A sum of squares for a compass model on an infinite chain of linked triangles

Each site has a spin ½ with Pauli matrices X, Y, Z, and a string is a product of these. H is the sum of h over all shifts of the site numbers by multiples of 3. Enclose the ground-state energy per cell, e₀, for
  (a) h = X₁X₂ + 3Y₁Y₃ − Z₂Z₃ + 3X₃X₄
  (b) h = −2X₁X₂ − Z₁Z₃ − Y₂Y₃ − 4X₃X₄

Bounds are rounded outwards (lower ones down, upper ones up). Percentages come from the rounded numbers as printed.

(a) Giving each term its own lowest eigenvalue, e₀ ≥ −8. The aim is to write the energy as a constant plus squares A†A, whose means cannot be negative. H is unchanged by shifts. Average the ground state over them, and write ≃ between operators that then have equal means. In A†A, two strings with real coefficients leave a cross term only if they commute, and a relative factor i reverses that. Take
  A₁ = 5 + X₁X₂ + 3Y₁Y₃ − Z₂Z₃ + 3X₃X₄
    A₁² = 45 + 10X₁X₂ + 30Y₁Y₃ − 10Z₂Z₃ + 30X₃X₄ + 6X₁X₂X₃X₄
Let W = A₁², and compare it with the energy term by term:
operator | coefficient in W | in 10h
X₁X₂ | 10 | 10
Y₁Y₃ | 30 | 30
Z₂Z₃ | −10 | −10
X₃X₄ | 30 | 30
X₁X₂X₃X₄ | 6 | 0
1 | 45 | 0
So 10h ≃ W − 45 − 6X₁X₂X₃X₄. As ⟨W⟩ ≥ 0 and no string's mean exceeds 1 in size, e₀ ≥ (−45 − 6)/10 = −51/10 = −5.1.

For an upper bound, take the state (unnormalized, with Z = 1 on ↑), repeated every three sites:
  4|↑↑↑⟩ + 5|↑↑↓⟩ + 3|↑↓↑⟩ + 6|↑↓↓⟩ − 6|↓↑↑⟩ − 3|↓↑↓⟩ − 5|↓↓↑⟩ − 4|↓↓↓⟩ on sites 1, 2 and 3, with ⟨X₁⟩ = −39/43, ⟨X₃⟩ = 38/43, ⟨X₁X₂⟩ = −38/43, ⟨Y₁Y₃⟩ = −18/43, ⟨Z₂Z₃⟩ = 9/43
A term's mean is the product of its parts' means in the blocks. This gives ⟨h⟩ = −38/43 + 3·(−18/43) − 9/43 + 3·(38/43)·(−39/43) = −8789/1849 ≤ −4.7533.

Hence −5.1 ≤ e₀ ≤ −4.7533, a gap of 7.3% of the trial energy's depth below the spectrum's mean (at 0). A ring of 12 sites gives −4.785 (uncertified).

(b) Term by term, e₀ ≥ −8. Average as before. Take
  A₁ = 6 − 2X₁X₂ − Z₁Z₃ − Y₂Y₃ − 4X₃X₄
    A₁² = 58 − 24X₁X₂ − 12Z₁Z₃ − 12Y₂Y₃ − 48X₃X₄ + 16X₁X₂X₃X₄
Let W = A₁²:
operator | in W | in 12h
X₁X₂ | −24 | −24
Z₁Z₃ | −12 | −12
Y₂Y₃ | −12 | −12
X₃X₄ | −48 | −48
X₁X₂X₃X₄ | 16 | 0
1 | 58 | 0
So 12h ≃ W − 58 − 16X₁X₂X₃X₄. Thus e₀ ≥ (−58 − 16)/12 = −37/6 ≥ −6.1667.

For an upper bound, start from the uniform mixture with X₁X₂ = X₃X₄ = 1, repeated every three sites. With c = cos θ and s = sin θ, U = exp(iθG/2) has U†PU = cP + i·sPG if P anticommutes with G. Apply U, with all its repeats, for
  G = X₁Z₂Y₃, c₁ = 40/41, s₁ = −9/41
Only products of the fixed strings have nonzero means in the starting state, so ⟨X₁X₂⟩ = ⟨X₃X₄⟩ = c₁ = 40/41, ⟨Z₁Z₃⟩ = 0, ⟨Y₂Y₃⟩ = −s₁ = 9/41. This gives ⟨h⟩ = −2·(40/41) − 9/41 − 4·(40/41) = −249/41 ≤ −6.0731.

Hence −6.1667 ≤ e₀ ≤ −6.0731, a gap of 1.5% of the trial energy's depth below the spectrum's mean (at 0). A ring of 12 sites gives −6.133.